Raising a lower bound with cutting planes, one fixed square at a time: two C–N σ bonds of the molecule CNC1CC1 with its N–C3 bond stretched to 2.80 Å

The molecule C₄H₉N (SMILES CNC1CC1, with its heavy atoms numbered from the left), with its N–C3 bond stretched from 1.43 to 2.80 Å. Bond lengths in Å: C1–N 1.45. We keep 4 electrons in 4 localized RHF/6-31G orbitals, and freeze the other 36. Filled in the mean field: 1 = σ(C1–N), 2 = σ(N–C3). Empty: 3 = σ*(N–C3), 4 = σ*(C1–N).

Let a_p and b_p remove an up and a down electron from orbital p, and E_pq = a_p†a_q + b_p†b_q. Then H = Σ h_pq E_pq + ½ Σ (pq|rs) (E_pq E_rs − δ_qr E_ps) is defined by these rounded integrals, with h_pq = h_qp and (pq|rs) = (qp|rs) = (rs|pq). Any others are set to zero. That can drop small repulsion integrals, apart from their mean field, which we add to h. With that and the rounding, this H is only a model of the active space. Energies are in millihartree.
h11 = −2283, h22 = −1480, h33 = −1242, h44 = −1253, h12 = −62, h13 = −6, h14 = 205, h23 = −349, h24 = 26, h34 = 19
(11|11) = 735, (11|22) = 381, (11|33) = 350, (11|44) = 663, (22|22) = 428, (22|33) = 425, (22|44) = 360, (33|33) = 467, (33|44) = 335, (44|44) = 651
(12|12) = 25, (13|13) = 19, (14|14) = 169, (23|23) = 178, (24|24) = 14, (34|34) = 15
(11|12) = 8, (11|13) = −11, (11|14) = −55, (11|23) = 163, (11|24) = −20, (11|34) = 4, (22|12) = 19, (22|13) = 14, (22|14) = −82, (22|23) = 43, (33|12) = 11, (33|13) = 11, (33|14) = −79, (33|23) = −12, (33|24) = 2, (33|34) = 3, (44|12) = 2, (44|13) = −12, (44|14) = −26, (44|23) = 152, (44|24) = −16, (44|34) = 7
(12|13) = 20, (12|14) = −13, (12|23) = 11, (12|24) = −13, (12|34) = −15, (13|14) = −4, (13|23) = −3, (13|24) = −12, (13|34) = −15, (14|23) = −61, (14|24) = −6, (14|34) = −10, (23|24) = −5, (23|34) = 8, (24|34) = 13

E₀ is the lowest energy of this finite-basis H for N↑ = 2 up and N↓ = 2 down electrons. Write u_p = a_p†a_p and d_p = b_p†b_p for the occupations. ⟨H⟩ is linear in the moments, the expectation values of normal-ordered products, which make up the reduced density matrices (RDMs). As H is real, we can take the state to be real, so that a product and its adjoint have the same moment. We also average every state over exchanging up and down, so that ⟨d1⟩ = ⟨u1⟩ and so on. Minimizing ⟨H⟩ over all values of the moments that meet a chosen set of necessary conditions is a semidefinite program, and gives a lower bound (the variational 2-RDM method, or bootstrap).

The N-representability conditions that we impose are:
- Sum rules: ⟨(N↑ − 2)X⟩ = ⟨(N↓ − 2)X⟩ = 0, where X is 1, a_p†a_q or b_p†b_q.
- The square O†O has ⟨O†O⟩ ≥ 0 for every real combination O of the operators in a chosen basis, so that their moment matrix ⟨A†B⟩ is positive semidefinite. It has a block for each way of changing N↑ and N↓, up to exchanging them: a†a (with b†b and 1), a†b, aa, ba, a†a†, a†b†, a and a†. Complete blocks give the P (pair), Q (hole pair) and G (particle–hole) conditions.

For a cubic operator O, the three-body terms cancel in the anticommutator {O†, O} = O†O + OO†, which we take as its square. So ⟨{O†, O}⟩ ≥ 0 is one more condition on the same moments (Erdahl). Cubic operators in the basis get blocks of their own, with entries ⟨{A†, B}⟩. The blocks are a†aa (with b†ba) and b†aa, which if complete give the T2 condition, and aaa and baa, which give T1.

This H is small enough to diagonalize, so we do that first. To make a trial state, we take the main kets of the exact lowest state, and optimize and round their amplitudes. This trial state, which we don't normalize, gives an upper bound. In its kets, pq creates the singlet pair a_p†b_q† + a_q†b_p†, and pp creates a_p†b_p†.
ψ = 500|11 22⟩ − 191|11 33⟩ − 43|22 44⟩ − 25|11 23⟩ + 18|33 44⟩ − 10|12 34⟩ + 9|11 34⟩ − 6|12 33⟩ + 5|14 23⟩ + 4|11 24⟩ − 3|11 44⟩ − 3|22 33⟩ − 2|12 44⟩ + 2|13 44⟩ + 2|22 34⟩ + 2|23 44⟩ − 2|24 33⟩
Its energy is U ≈ −4977.398, and its correlation energy, counted from its first ket, is 88. The orbitals hold 1.98, 1.74, 0.26 and 0.02 electrons. By the gap we mean U minus the lower bound, and by a gain or loss a rise or fall of the lower bound. We also use E₀ to judge our progress and decide when to stop.

We start with every linear and quadratic operator in the basis. The bound is then −4979.209.

Instead of enlarging the basis, we now add cutting planes: single conditions ⟨{O†, O}⟩ ≥ 0, in which O has up to 5 terms with fixed coefficients. The most violated cut on a few operators is the lowest eigenvector of their moment matrix at the minimizer. We also try 1 − θ times that matrix plus θ times the trial state's, which favours an O that nearly annihilates ψ. The eigenvectors are scaled and rounded to integers.

If the square averages to −v at the minimizer and to s in ψ, then moving the minimizer a fraction v/(v + s) of the way to ψ satisfies the cut. So its gain has the ceiling gap × v/(v + s). At each step we search the cubic operators for small sets that give a violated cut, and shortlist up to ten by cheap estimates that use ψ. We make their cuts for θ = 0, 0.5, 0.8 and 0.95, and discard any that the minimizer satisfies. We try the rest by solving again, and keep the best. Those that we show or work through are picked afterwards: the winner, and a random sample that favours cuts from the same set. Choices are made before rounding, and ties or very near ties are broken arbitrarily. Gains, losses and computed bounds follow from the rounded gaps, so a very small gain or loss shows as zero. Moments, matrix entries, weights and other diagnostics are each rounded from unrounded values, so they can disagree in the last digits, or show as zero when small. Numbers are computed in floating point unless they are called proved. Proved bounds are rounded outwards, and the windows between them come from the printed numbers, as do percentages. By the minimizer we mean the optimal moments, taken near their analytic centre if they aren't unique.

Steps 1 and 2, showing only what we keep:
step | gap | θ | O | ⟨{O†, O}⟩ | in ψ | ceiling | gain
1 | 1.811 | 0.95 | 28 b1†a4a1 + 7 b2†a3a1 − 2 b3†a2a1 | −1.1 | 0.19 | 1.54 | 0.398
2 | 1.413 | 0.8 | 19 b4†a4a1 + b3†a4a2 + b4†a3a1 | −0.22 | 0.12 | 0.91 | 0.084

The dual solution is a certificate: it writes ⟨H⟩ as the bound plus nonnegative terms, such as weighted squares. A term's slack is its value in ψ, so the slacks add up to the gap and show where the bound, or ψ, falls short. In a tight certificate, an operator's square can therefore have a large weight only if the operator nearly annihilates ψ. A certificate's split into squares isn't unique, so squares that we quote in different places can come from different splits.

Step 3. The gap is 1.329. We try 22 cuts, and show 6.
Terms with most slack, taking at most one from each block: the square of u3 + d3 + 0.92 u2 − 1.91 + … with weight 178 has 0.24; the square of b1†a4a1 + 0.25 b2†a3a1 − 0.07 b3†a2a1 with weight 337 has 0.08.
The minimizer has ⟨a1†b1†b2a2⟩ = 0.009 (0.003 in ψ; coefficient 50 in ⟨H⟩, counting every term with this moment) and ⟨u4⟩ = 0.0097 (0.0091 in ψ). For A = b1a4a1, B = b1a3a2 and C = b2a4a2,
⟨{A†, A}⟩ = 1 − 2⟨u1⟩ − ⟨u4⟩ + ⟨u1u4⟩ + ⟨u1d1⟩ + ⟨u1d4⟩ = 0.00037
⟨{A†, B}⟩ = ⟨a1†a4†a3a2⟩ = 0.00016, ⟨{B†, B}⟩ = 1 − ⟨u1⟩ − ⟨u2⟩ − ⟨u3⟩ + ⟨u1d2⟩ + ⟨u1d3⟩ + ⟨u2u3⟩ = 0.00067
⟨{A†, C}⟩ = ⟨a1†b1†b2a2⟩ = 0.0094, ⟨{B†, C}⟩ = ⟨a1†b3†b4a2⟩ = 0.0086, ⟨{C†, C}⟩ = 1 − 2⟨u2⟩ − ⟨u4⟩ + ⟨u2u4⟩ + ⟨u2d2⟩ + ⟨u2d4⟩ = 0.132
In ψ, these entries are 0.000423; 0.000021, 0.00084; 0.00254, 0.00794, 0.132.
θ | O | ⟨{O†, O}⟩ | in ψ | ceiling | gain
0 | 8A + 5B − C | −0.051 | 0.062 | 0.60 | 0.049
0.5 | 10A + 8B − C | −0.088 | 0.054 | 0.82 | 0.053
0.8 | 10A + 10B − C | −0.092 | 0.053 | 0.84 | 0.036
0.95 | 11A + 11B − C | −0.10 | 0.059 | 0.84 | 0.028
0 | 8 b1†a3a2 + 5 b1†a4a1 + b2†a3a1 | −0.051 | 0.062 | 0.60 | 0.049
0.5 | 15 b2†a4a2 − 11 b1†a3a2 − 7 b2†a3a1 + 2 b3†a2a1 − 2 b3†a4a2 | −0.54 | 0.058 | 1.20 | 0.080
We keep the square of 15 b2†a4a2 − 11 b1†a3a2 − 7 b2†a3a1 + 2 b3†a2a1 − 2 b3†a4a2. To see why b2†a3a1 and b3†a2a1 go together, note that b2†a3a1|11 33⟩ = −b3†a2a1|11 22⟩. These kets have amplitudes −191 and 500 in ψ, so they cancel in b2†a3a1 − 0.38 b3†a2a1. Its square averages to 0.0048 in ψ, against 0.13 for b2†a3a1 alone.

Step 4. The gap is 1.249. We try 18 cuts, and show 7.
Slack in each block or other part of the certificate, leaving out any that rounds to zero: a†a 0.64, a†b 0.08, aa 0.01, ba 0.16, a†a† 0.01, a†b† 0.18, cuts 0.17.
The minimizer has ⟨u3d4⟩ = 0.0033 (0.0026 in ψ) and ⟨u4d4⟩ = 0.0083 (0.0076 in ψ). For A = b4†a4a3, B = b2†a3a2 and C = b3†a4a1,
⟨{A†, A}⟩ = ⟨u4⟩ + ⟨u3u4⟩ − ⟨u3d4⟩ − ⟨u4d4⟩ = −0.0001
⟨{A†, B}⟩ = ⟨a2†b4†b2a4⟩ = −0.00092, ⟨{B†, B}⟩ = ⟨u2⟩ + ⟨u2u3⟩ − ⟨u2d2⟩ − ⟨u2d3⟩ = 0.0009
⟨{A†, C}⟩ = −⟨a1†b4†b3a3⟩ = −0.00066, ⟨{B†, C}⟩ = 0, ⟨{C†, C}⟩ = ⟨u3⟩ + ⟨u1u4⟩ − ⟨u1d3⟩ − ⟨u3d4⟩ = 0.00034
In ψ, these entries are 0.00024; −0.000275, 0.0009; −0.00007, 0, 0.00027.
θ | O | ⟨{O†, O}⟩ | in ψ | ceiling | gain
0 | 2A + B + C | −0.0055 | 0.00075 | 1.10 | 0.042
0.95 | 3A + B + C | −0.0091 | 0.0013 | 1.09 | 0.047
0.8 | 20 b4†a4a3 + 10 b2†a3a2 + 4 b3†a3a2 − b3†a4a2 | −0.49 | 0.030 | 1.18 | 0.038
0.5 | 19 b4†a4a3 + 11 b2†a3a2 − b3†a4a2 | −0.38 | 0.037 | 1.14 | 0.026
0 | 3 b4†a4a3 + 2 b3†a4a1 | −0.0075 | 0.0024 | 0.95 | 0.026
0.95 | 24 b4a2a1 + 11 b2a4a1 + 2 b3a4a1 + b3a3a1 | −0.59 | 0.026 | 1.20 | 0.036
0.5 | 2 b4a2a1 + b2a4a1 + b3a3a2 | −0.0055 | 0.00075 | 1.10 | 0.042
We keep the square of 3 b4†a4a3 + b2†a3a2 + b3†a4a1. Since b3†a4a1 takes an electron from the nearly empty σ*(C1–N), and its adjoint puts an electron into the nearly full σ(C1–N), both nearly annihilate ψ, and its square averages to only 0.0003 there.

Step 5. The gap is 1.202. We try 22 cuts, and show 6.
The minimizer has ⟨a1†b4†b2a3⟩ = 0.0006 (0.0001 in ψ; coefficient −48 in ⟨H⟩) and ⟨u4d4⟩ = 0.0082 (0.0076 in ψ). For A = b4†a4a3, B = b2†a4a1 and C = b3†a4a2,
⟨{A†, A}⟩ = ⟨u4⟩ + ⟨u3u4⟩ − ⟨u3d4⟩ − ⟨u4d4⟩ = 0.00011
⟨{A†, B}⟩ = −⟨a1†b4†b2a3⟩ = −0.00055, ⟨{B†, B}⟩ = ⟨u2⟩ + ⟨u1u4⟩ − ⟨u1d2⟩ − ⟨u2d4⟩ = 0.00026
⟨{A†, C}⟩ = −⟨a2†b4†b3a3⟩ = 0.00374, ⟨{B†, C}⟩ = −⟨a1†b3†b2a2⟩ = 0.002, ⟨{C†, C}⟩ = ⟨u3⟩ + ⟨u2u4⟩ − ⟨u2d3⟩ − ⟨u3d4⟩ = 0.13
In ψ, these entries are 0.00024; −0.00009, 0.00037; 0.0029, 0.0003, 0.13.
θ | O | ⟨{O†, O}⟩ | in ψ | ceiling | gain
0 | 17A + 14B − C | −0.23 | 0.12 | 0.79 | 0.023
0.5 | 22A + 16B − C | −0.37 | 0.14 | 0.87 | 0.024
0.8 | 27A + 17B − C | −0.49 | 0.16 | 0.91 | 0.021
0.95 | 31A + 15B − C | −0.51 | 0.17 | 0.90 | 0.015
0.5 | 14 b1†a2a1 − 9 b2†a4a1 + 8 b3†a3a2 − 5 b1†a3a1 − b2†a3a1 | −0.42 | 0.065 | 1.04 | 0.057
0.8 | 2 b1†a2a1 + b3†a3a2 | −0.0035 | 0.00042 | 1.07 | 0.025
We keep the square of 14 b1†a2a1 − 9 b2†a4a1 + 8 b3†a3a2 − 5 b1†a3a1 − b2†a3a1. Since b2†a4a1 takes an electron from the nearly empty σ*(C1–N), and its adjoint puts an electron into the nearly full σ(C1–N), both nearly annihilate ψ, and its square averages to only 0.0004 there.

Step 6. The gap is 1.145. We try 22 cuts, and show 7.
The minimizer has ⟨u4⟩ = 0.0096 (0.0091 in ψ) and ⟨a1†b4†b2a3⟩ = 0.0005 (0.0001 in ψ; coefficient −48 in ⟨H⟩). For A = b4a2a1, B = b2a3a2 and C = b3a3a1,
⟨{A†, A}⟩ = 1 − ⟨u1⟩ − ⟨u2⟩ − ⟨u4⟩ + ⟨u1u2⟩ + ⟨u1d4⟩ + ⟨u2d4⟩ = 0.00001
⟨{A†, B}⟩ = −⟨a1†b4†b2a3⟩ = −0.00047, ⟨{B†, B}⟩ = 1 − 2⟨u2⟩ − ⟨u3⟩ + ⟨u2u3⟩ + ⟨u2d2⟩ + ⟨u2d3⟩ = 0.00047
⟨{A†, C}⟩ = ⟨a2†b4†b3a3⟩ = −0.0038, ⟨{B†, C}⟩ = ⟨a1†b3†b2a2⟩ = −0.002, ⟨{C†, C}⟩ = 1 − ⟨u1⟩ − 2⟨u3⟩ + ⟨u1u3⟩ + ⟨u1d3⟩ + ⟨u3d3⟩ = 0.132
In ψ, these entries are 0.00024; −0.00009, 0.00037; −0.0029, −0.0003, 0.13.
θ | O | ⟨{O†, O}⟩ | in ψ | ceiling | gain
0 | 19A + 12B + C | −0.20 | 0.11 | 0.74 | 0.018
0.5 | 24A + 14B + C | −0.32 | 0.13 | 0.81 | 0.019
0.8 | 28A + 14B + C | −0.41 | 0.15 | 0.84 | 0.019
0.95 | 31A + 14B + C | −0.47 | 0.17 | 0.84 | 0.018
0.8 | 35 b1†a2a1 + 19 b3†a4a1 + 13 b3†a3a2 − b2†a3a1 | −1.2 | 0.08 | 1.07 | 0.024
0.5 | 2 b1†a2a1 + b3†a3a2 | −0.0022 | 0.00042 | 0.96 | 0.008
0.5 | 3 b4a2a1 + b1a4a2 | −0.0031 | 0.00076 | 0.92 | 0.012
We keep the square of 35 b1†a2a1 + 19 b3†a4a1 + 13 b3†a3a2 − b2†a3a1.

Step 7. The gap is 1.121. We try 24 cuts, and show 9.
The minimizer has ⟨u1d3⟩ = 0.1290 (0.1284 in ψ) and ⟨a1†b4†b3a2⟩ = 0.0008 (0.0001 in ψ; coefficient −60 in ⟨H⟩). For A = b3†a4a1, B = b4†a4a2, C = b3†a4a2 and D = b2†a3a1,
⟨{A†, A}⟩ = ⟨u3⟩ + ⟨u1u4⟩ − ⟨u1d3⟩ − ⟨u3d4⟩ = 0.00023
⟨{A†, B}⟩ = −⟨a1†b4†b3a2⟩ = −0.000766, ⟨{B†, B}⟩ = ⟨u4⟩ + ⟨u2u4⟩ − ⟨u2d4⟩ − ⟨u4d4⟩ = 0.00195
⟨{A†, C}⟩ = ⟨u4a1†a2⟩ − ⟨d3a1†a2⟩ = −0.00459, ⟨{B†, C}⟩ = ⟨a3†a4⟩ − ⟨d2a3†a4⟩ − ⟨d4a3†a4⟩ = −0.0059, ⟨{C†, C}⟩ = ⟨u3⟩ + ⟨u2u4⟩ − ⟨u2d3⟩ − ⟨u3d4⟩ = 0.132
⟨{A†, D}⟩ = −⟨a2†b4†b3a3⟩ = 0.00368, ⟨{B†, D}⟩ = 0, ⟨{C†, D}⟩ = 0, ⟨{D†, D}⟩ = ⟨u2⟩ + ⟨u1u3⟩ − ⟨u1d2⟩ − ⟨u2d3⟩ = 0.132
In ψ, these entries are 0.000268; −0.00011, 0.00184; −0.003685, −0.00541, 0.1319; 0.00292, 0, 0, 0.132.
θ | O | ⟨{O†, O}⟩ | in ψ | ceiling | gain
0 | 29A + 13B + 2C − D | −0.45 | 0.23 | 0.74 | 0.018
0.5 | 36A + 12B + 2C − D | −0.63 | 0.18 | 0.87 | 0.020
0.8 | 40A + 10B + 2C − D | −0.65 | 0.14 | 0.92 | 0.018
0.95 | 40A + 7B − D + C | −0.45 | 0.12 | 0.89 | 0.011
0 | 10 b3†a4a1 − 5 b3†a3a1 + 5 b4†a4a2 − b2†a3a1 + b3†a4a2 | −0.12 | 0.016 | 0.99 | 0.017
0.8 | 21 b3†a4a1 + 5 b4†a4a2 + b3†a4a2 | −0.13 | 0.064 | 0.75 | 0.011
0 | 15 b3a3a2 − 7 b4a3a1 − b3a3a1 | −0.10 | 0.073 | 0.65 | 0.013
0.8 | 40 b3a3a2 − 10 b4a3a1 − 2 b3a3a1 + b2a4a2 | −0.65 | 0.14 | 0.92 | 0.018
0.95 | 40 b3a3a2 − 11 b4a3a1 + 11 b3a4a2 − 3 b3a3a1 + 2 b2a4a2 | −1.2 | 0.08 | 1.05 | 0.019
We keep the square of 36 b3†a4a1 + 12 b4†a4a2 + 2 b3†a4a2 − b2†a3a1. Note that (b3†a4a1)†|12 33⟩ = −(b3†a4a2)†|11 33⟩. These kets have amplitudes −6 and −191 in ψ, so they cancel in the adjoint of b3†a4a1 + 0.031 b3†a4a2. Its square averages to 0.00017 in ψ, against 0.00027 for b3†a4a1 alone.

Step 8. The gap is 1.101. We try 21 cuts, and show 6.
The minimizer has ⟨u3⟩ = 0.1314 (0.1305 in ψ) and ⟨u4⟩ = 0.0097 (0.0091 in ψ). For A = b1a4a3 and B = b4a3a1,
⟨{A†, A}⟩ = 1 − ⟨u1⟩ − ⟨u3⟩ − ⟨u4⟩ + ⟨u1d3⟩ + ⟨u1d4⟩ + ⟨u3u4⟩ = −0.000067
⟨{A†, B}⟩ = −⟨a1†b4†b1a4⟩ = −0.000792, ⟨{B†, B}⟩ = 1 − ⟨u1⟩ − ⟨u3⟩ − ⟨u4⟩ + ⟨u1u3⟩ + ⟨u1d4⟩ + ⟨u3d4⟩ = 0.002055
In ψ, these entries are 0.0001856; −0.0005156, 0.00184.
θ | O | ⟨{O†, O}⟩ | in ψ | ceiling | gain
0 | 3A + B | −0.0033 | 0.00042 | 0.98 | 0.023
0.95 | 4A + B | −0.0054 | 0.00068 | 0.98 | 0.017
0.95 | 40 b2†a2a1 + 7 b3†a4a2 − 4 b3†a3a1 − 2 b2†a4a3 − 2 b3†a2a1 | −0.27 | 0.19 | 0.65 | 0.001
0.5 | 34 b3†a4a3 − 23 b2†a4a2 + 13 b2†a3a1 − 4 b3†a2a1 + 3 b2†a4a3 | −1.6 | 0.24 | 0.96 | 0.098
0.5 | 13 b3†a4a3 − 6 b2†a4a2 + b2†a3a1 + b2†a4a3 | −0.12 | 0.060 | 0.73 | 0.025
0.95 | 40 b2a4a3 − 7 b3a3a1 + 4 b3a4a2 − 2 b2a2a1 − 2 b3a4a3 | −0.27 | 0.19 | 0.65 | 0.001
We keep the square of 34 b3†a4a3 − 23 b2†a4a2 + 13 b2†a3a1 − 4 b3†a2a1 + 3 b2†a4a3. Note that (b3†a4a3)†|11 23⟩ = (b2†a4a3)†|11 22⟩. These kets have amplitudes −25 and 500 in ψ, so they cancel in the adjoint of b3†a4a3 + 0.05 b2†a4a3. Its square averages to 0.00019 in ψ, against 0.0023 for b3†a4a3 alone.

Step 9. The gap is 1.003. We try 20 cuts, and show 7.
The minimizer has ⟨a1†b1†b2a2⟩ = 0.008 (0.003 in ψ; coefficient 50 in ⟨H⟩) and ⟨a1†b3†b4a2⟩ = 0.0105 (0.0079 in ψ; coefficient −60 in ⟨H⟩). For A = b1†a3a2, B = b1†a4a1, C = b2†a3a1 and D = b3†a2a1,
⟨{A†, A}⟩ = ⟨u1⟩ − ⟨u1d2⟩ − ⟨u1d3⟩ + ⟨u2u3⟩ = 0.00046
⟨{A†, B}⟩ = ⟨a1†a4†a3a2⟩ = 0.000284, ⟨{B†, B}⟩ = ⟨u1⟩ + ⟨u1u4⟩ − ⟨u1d1⟩ − ⟨u1d4⟩ = 0.00105
⟨{A†, C}⟩ = −⟨a1†b1†b2a2⟩ = −0.00821, ⟨{B†, C}⟩ = −⟨a1†b3†b4a2⟩ = −0.01050, ⟨{C†, C}⟩ = ⟨u2⟩ + ⟨u1u3⟩ − ⟨u1d2⟩ − ⟨u2d3⟩ = 0.1307
⟨{A†, D}⟩ = ⟨a1†b1†b3a3⟩ = −0.0193, ⟨{B†, D}⟩ = −⟨a1†b2†b4a3⟩ = −0.0238, ⟨{C†, D}⟩ = −⟨a2†b2†b3a3⟩ = 0.3291, ⟨{D†, D}⟩ = ⟨u3⟩ + ⟨u1u2⟩ − ⟨u1d3⟩ − ⟨u2d3⟩ = 0.860
In ψ, these entries are 0.000423; 0.00002, 0.00084; −0.002537, −0.00794, 0.13204; −0.0054, −0.01783, 0.3309, 0.8605.
θ | O | ⟨{O†, O}⟩ | in ψ | ceiling | gain
0 | 10A + 9B + 4C − D | −0.10 | 0.094 | 0.52 | 0.029
0.5 | 18B + 17A + 7C − 2D | −0.30 | 0.10 | 0.75 | 0.036
0.8 | 21B + 17A + 7C − 2D | −0.30 | 0.080 | 0.79 | 0.032
0.95 | 24B + 18A + 7C − 2D | −0.29 | 0.078 | 0.79 | 0.021
0.5 | 16 b1†a4a1 + 16 b1†a3a2 − 8 b3†a4a1 + 7 b2†a3a1 − 2 b3†a2a1 | −0.34 | 0.079 | 0.81 | 0.029
0 | 9 b4a3a1 + 7 b4a2a1 + 5 b2a4a1 + b3a3a1 − b4a4a2 | −0.14 | 0.068 | 0.68 | 0.018
0 | 10 b1a4a1 + 9 b1a3a2 − 4 b2a4a2 − b3a4a3 | −0.10 | 0.094 | 0.52 | 0.029
We keep the square of 18 b1†a4a1 + 17 b1†a3a2 + 7 b2†a3a1 − 2 b3†a2a1.

Step 10. The gap is 0.967. We try 22 cuts, and show 8.
Terms with most slack: the square of u3 + d3 + 0.95 u2 − 1.95 + … with weight 224 has 0.19; the square of b4a3 + b3a4 + 0.26 b4a4 + 0.08 b4a2 + … with weight 41 has 0.09; the square of a1†b2† + a2†b1† + 0.61 a2†b2† + 0.32 a2†b3† + … with weight 28 has 0.07.
The minimizer has ⟨u1u3⟩ = 0.1276 (0.1287 in ψ). For A = b1†a3a1, B = b1†a4a2 and C = b4†a2a1,
⟨{A†, A}⟩ = ⟨u1⟩ + ⟨u1u3⟩ − ⟨u1d1⟩ − ⟨u1d3⟩ = 0.001377
⟨{A†, B}⟩ = ⟨a1†a3†a4a2⟩ = 0.01335, ⟨{B†, B}⟩ = ⟨u1⟩ − ⟨u1d2⟩ − ⟨u1d4⟩ + ⟨u2u4⟩ = 0.1332
⟨{A†, C}⟩ = −⟨a1†b2†b3a4⟩ = −0.03027, ⟨{B†, C}⟩ = ⟨a1†b1†b4a4⟩ = −0.087, ⟨{C†, C}⟩ = ⟨u4⟩ + ⟨u1u2⟩ − ⟨u1d4⟩ − ⟨u2d4⟩ = 0.863
In ψ, these entries are 0.001684; 0.01196, 0.134; −0.0267, −0.086, 0.86.
θ | O | ⟨{O†, O}⟩ | in ψ | ceiling | gain
0 | 33A − 3B + C | −0.56 | 0.29 | 0.64 | 0.041
0.5 | 36A − 3B + C | −0.69 | 0.26 | 0.70 | 0.046
0.8 | 37A − 3B + C | −0.73 | 0.26 | 0.71 | 0.047
0.95 | 38A − 3B + C | −0.77 | 0.26 | 0.72 | 0.047
0.5 | 24 b1†a3a1 − 15 b2†a3a2 − 3 b1†a4a2 + b4†a2a1 | −0.81 | 0.35 | 0.68 | 0.073
0.95 | 40 b4a3a2 + 25 b4a3a1 − 13 b3a3a1 − 5 b2a2a1 − 4 b4a4a2 | −1.4 | 0.16 | 0.87 | 0.032
0.5 | 23 b1a4a2 + 14 b2a4a1 − 7 b2a4a3 − 3 b1a3a1 − b4a4a3 | −0.92 | 0.20 | 0.79 | 0.068
0 | 20 b1a4a2 + 15 b2a4a1 − 3 b1a3a1 − b4a4a3 | −0.61 | 0.41 | 0.58 | 0.045
We keep the square of 24 b1†a3a1 − 15 b2†a3a2 − 3 b1†a4a2 + b4†a2a1. Note that b1†a3a1|12 34⟩ = b4†a2a1|11 22⟩ and b1†a3a1|14 23⟩ = −b4†a2a1|11 22⟩. In ψ, |12 34⟩, |14 23⟩ and |11 22⟩ have amplitudes −10, 5 and 500, so they cancel in b1†a3a1 + 0.03 b4†a2a1. Its square averages to 0.00086 in ψ, against 0.0017 for b1†a3a1 alone.

Step 11. The gap is 0.894. We try 22 cuts, and show 6.
Slack by part: a†a 0.32, a†b 0.08, aa 0.04, ba 0.15, a†a† 0.04, a†b† 0.04, cuts 0.22.
The minimizer has ⟨a2†b4†b2a4⟩ = −0.0008 (−0.0003 in ψ; coefficient 28 in ⟨H⟩) and ⟨u4d4⟩ = 0.0081 (0.0076 in ψ). For A = b4†a4a3, B = b2†a3a2, C = b3†a3a2 and D = b3†a4a2,
⟨{A†, A}⟩ = ⟨u4⟩ + ⟨u3u4⟩ − ⟨u3d4⟩ − ⟨u4d4⟩ = 0.00059
⟨{A†, B}⟩ = ⟨a2†b4†b2a4⟩ = −0.00082, ⟨{B†, B}⟩ = ⟨u2⟩ + ⟨u2u3⟩ − ⟨u2d2⟩ − ⟨u2d3⟩ = 0.0010
⟨{A†, C}⟩ = ⟨a2†b4†b3a4⟩ = −0.00026, ⟨{B†, C}⟩ = ⟨a2†a3⟩ − ⟨d2a2†a3⟩ − ⟨d3a2†a3⟩ = −0.00008, ⟨{C†, C}⟩ = ⟨u3⟩ + ⟨u2u3⟩ − ⟨u2d3⟩ − ⟨u3d3⟩ = 0.0008
⟨{A†, D}⟩ = −⟨a2†b4†b3a3⟩ = 0.0039, ⟨{B†, D}⟩ = −⟨a2†b4†b3a3⟩ = 0.0039, ⟨{C†, D}⟩ = ⟨u2a3†a4⟩ − ⟨d3a3†a4⟩ = 0.0061, ⟨{D†, D}⟩ = ⟨u3⟩ + ⟨u2u4⟩ − ⟨u2d3⟩ − ⟨u3d4⟩ = 0.132
In ψ, these entries are 0.00024; −0.000275, 0.000894; 0.00011, 0.000096, 0.00099; 0.00292, 0.00292, 0.00548, 0.132.
θ | O | ⟨{O†, O}⟩ | in ψ | ceiling | gain
0 | 10A + 8B + 6C − D | −0.10 | 0.056 | 0.57 | 0.026
0.5 | 14A + 9B + 5C − D | −0.14 | 0.042 | 0.69 | 0.026
0.8 | 20A + 11B + 4C − D | −0.20 | 0.032 | 0.77 | 0.019
0.95 | 25A + 11B + 2C − D | −0.16 | 0.026 | 0.77 | 0.008
0.5 | 30 b4†a4a2 + 29 b4†a3a2 − 14 b2†a3a2 − 4 b4†a3a1 + b2†a4a3 | −0.81 | 0.31 | 0.65 | 0.024
0.5 | 9 b4†a4a3 + 7 b2†a3a2 + 5 b3†a3a2 − 4 b4†a4a1 − b3†a4a2 | −0.11 | 0.029 | 0.71 | 0.041
We keep the square of 9 b4†a4a3 + 7 b2†a3a2 + 5 b3†a3a2 − 4 b4†a4a1 − b3†a4a2.

Step 12. The gap is 0.853. We try 25 cuts, and show 5.
The minimizer has ⟨a1†b2†b1a2⟩ = 0.00148 (0.00117 in ψ; coefficient 50 in ⟨H⟩). For A = b2†a3a2 and B = b1†a3a1,
⟨{A†, A}⟩ = ⟨u2⟩ + ⟨u2u3⟩ − ⟨u2d2⟩ − ⟨u2d3⟩ = 0.000965
⟨{A†, B}⟩ = −⟨a1†b2†b1a2⟩ = −0.001477, ⟨{B†, B}⟩ = ⟨u1⟩ + ⟨u1u3⟩ − ⟨u1d1⟩ − ⟨u1d3⟩ = 0.0015
In ψ, these entries are 0.000894; −0.0011687, 0.001684.
θ | O | ⟨{O†, O}⟩ | in ψ | ceiling | gain
0 | 4A + 3B | −0.0065 | 0.0014 | 0.70 | 0.011
0.95 | 3A + 2B | −0.0030 | 0.00076 | 0.68 | 0.009
0 | 16 b2†a4a1 + 13 b4†a4a1 + 9 b1†a3a1 + 9 b3†a3a1 + b3†a2a1 | −0.28 | 0.055 | 0.71 | 0.013
0.5 | 39 b2†a4a1 − 18 b2†a3a2 − 5 b2†a3a1 + 3 b3†a2a1 | −0.44 | 0.077 | 0.73 | 0.021
0.5 | 25 b3†a4a1 + 23 b4†a4a2 − 7 b2†a4a2 − 2 b4†a3a1 + b2†a4a3 | −0.55 | 0.23 | 0.60 | 0.009
We keep the square of 39 b2†a4a1 − 18 b2†a3a2 − 5 b2†a3a1 + 3 b3†a2a1.

Step 13. The gap is 0.832. We try 23 cuts, and show 6.
The minimizer has ⟨u4⟩ = 0.0095 (0.0091 in ψ) and ⟨u1a3†a4⟩ = −0.0068 (−0.0060 in ψ; coefficient 32 in ⟨H⟩). For A = b2a4a1, B = b1a4a2 and C = b2a3a1,
⟨{A†, A}⟩ = 1 − ⟨u1⟩ − ⟨u2⟩ − ⟨u4⟩ + ⟨u1u4⟩ + ⟨u1d2⟩ + ⟨u2d4⟩ = 0.00073
⟨{A†, B}⟩ = ⟨a1†b2†b1a2⟩ = 0.00136, ⟨{B†, B}⟩ = 1 − ⟨u1⟩ − ⟨u2⟩ − ⟨u4⟩ + ⟨u1d2⟩ + ⟨u1d4⟩ + ⟨u2u4⟩ = 0.00155
⟨{A†, C}⟩ = −⟨a3†a4⟩ + ⟨u1a3†a4⟩ + ⟨d2a3†a4⟩ = −0.00103, ⟨{B†, C}⟩ = 0, ⟨{C†, C}⟩ = 1 − ⟨u1⟩ − ⟨u2⟩ − ⟨u3⟩ + ⟨u1u3⟩ + ⟨u1d2⟩ + ⟨u2d3⟩ = 0.0037
In ψ, these entries are 0.000894; 0.001169, 0.001684; −0.000426, 0, 0.00385.
θ | O | ⟨{O†, O}⟩ | in ψ | ceiling | gain
0 | 3A − 2B + C | −0.0060 | 0.0020 | 0.62 | 0.018
0.5 | 5A − 3B + C | −0.015 | 0.0020 | 0.73 | 0.028
0.8 | 6A − 4B + C | −0.023 | 0.0018 | 0.77 | 0.028
0.95 | 7A − 5B + C | −0.031 | 0.0020 | 0.78 | 0.027
0.95 | 6 b2†a3a2 + 4 b1†a3a1 − b1†a4a1 − b2†a4a2 | −0.025 | 0.0008 | 0.81 | 0.033
0.95 | 38 b2a4a1 − 27 b1a4a2 + b3a3a1 | −0.72 | 0.030 | 0.80 | 0.024
We keep the square of 6 b2†a3a2 + 4 b1†a3a1 − b1†a4a1 − b2†a4a2.

Steps 14 to 19, showing only what we keep:
step | gap | θ | O | ⟨{O†, O}⟩ | in ψ | ceiling | gain
14 | 0.799 | 0 | 6 b1†a2a1 + 6 b2†a2a1 + 3 b2†a3a2 + 3 b3†a3a2 − b2†a3a1 | −0.066 | 0.0081 | 0.71 | 0.026
15 | 0.773 | 0.5 | 27 b3†a4a1 + 15 b1†a2a1 + 8 b3†a3a1 − 5 b3†a4a2 + 2 b2†a4a3 | −0.35 | 0.074 | 0.64 | 0.015
16 | 0.758 | 0.8 | 24 b1†a4a1 + 20 b1†a3a2 + 7 b2†a3a1 + 6 b4†a4a2 − 2 b3†a2a1 | −0.19 | 0.039 | 0.63 | 0.025
17 | 0.733 | 0.8 | 34 b1†a3a2 − 20 b2†a3a2 + 10 b2†a2a1 − 3 b1†a4a2 + b3†a4a2 | −0.53 | 0.061 | 0.66 | 0.023
18 | 0.710 | 0.8 | 10 b2†a4a1 − 8 b3†a4a1 + 6 b1†a3a2 − 2 b2†a4a2 + b2†a3a1 | −0.060 | 0.0053 | 0.65 | 0.025
19 | 0.685 | 0 | 9 b1†a2a1 − 9 b1†a3a2 + 6 b3†a3a2 − 3 b2†a3a1 + b3†a2a1 | −0.076 | 0.049 | 0.42 | 0.004

With 19 cuts, the bound is −4978.079 and the gap is 0.681. We stop here to keep the program small. These are the cuts' weights in the final certificate, and what each is now worth:
step | gain when added | weight now | loss if removed now
1 | 0.398 | 0 | 0.000
2 | 0.084 | 0.25 | 0.013
3 | 0.080 | 0 | 0.000
4 | 0.047 | 1.1 | 0.000
5 | 0.057 | 0 | 0.000
6 | 0.024 | 0 | 0.000
7 | 0.020 | 0.038 | 0.008
8 | 0.098 | 0.14 | 0.161
9 | 0.036 | 0.082 | 0.001
10 | 0.073 | 0.23 | 0.145
11 | 0.041 | 0.36 | 0.016
12 | 0.021 | 0.24 | 0.106
13 | 0.033 | 2.6 | 0.060
14 | 0.026 | 1.3 | 0.052
15 | 0.015 | 0.10 | 0.032
16 | 0.025 | 0.33 | 0.042
17 | 0.023 | 0.049 | 0.016
18 | 0.025 | 0.83 | 0.029
19 | 0.004 | 0.11 | 0.004
Putting the cuts' terms into the basis instead (22 more operators), so that the solver can choose the coefficients, leaves a gap of 0.163.

For comparison, we can always take the most violated cut that we find, with θ = 0. That gives these cuts and gaps: 14 b2†a4a2 − 13 b1†a4a1 − 10 b2†a3a1 + 3 b3†a2a1 − b2†a4a3 → 1.555; 8 b4†a4a3 + 5 b2†a4a1 − 5 b3†a4a3 − b3†a4a2 → 1.500; 7 b1†a4a1 + 5 b1†a3a2 + b2†a3a1 → 1.287; 8 b3†a4a1 + 6 b3†a3a2 + 6 b4†a4a3 + b4†a3a1 → 1.254; 9 b4†a4a1 − 4 b4†a4a2 + 3 b3†a4a2 − b2†a4a3 + b4†a3a1 → 1.146; 12 b4†a4a3 + 11 b2†a3a2 + 6 b2†a4a1 − b3†a4a2 → 1.104; 8 b3†a4a3 − 7 b2†a4a2 + 7 b4†a3a2 + 2 b3†a4a2 + b2†a3a1 → 1.090; 4 b3†a3a2 + 4 b4†a4a2 + 3 b3†a4a1 − 3 b3†a4a3 − 2 b2†a4a2 → 1.085; 16 b1†a2a1 + 10 b3†a3a2 + 8 b3†a4a1 − b2†a3a1 → 1.064; 9 b1†a2a1 − 8 b1†a3a1 − 3 b4†a4a2 − 2 b2†a4a2 + b1†a4a2 → 1.061. After as many cuts, the search above had 0.894.

Completing every cubic block would leave a gap of 0.034.

The sum-of-squares certificate for the conditions that we chose, rounded to rational numbers and verified in exact arithmetic, proves E₀ ≥ −4978.079.

With the trial state, we have proved −4978.079 ≤ E₀ ≤ −4977.397, a window of 0.682, or 0.78% of ψ's correlation energy. Our earlier diagonalization gave E₀ ≈ −4977.428, so the lower bound is off by 0.651 and the upper by 0.031.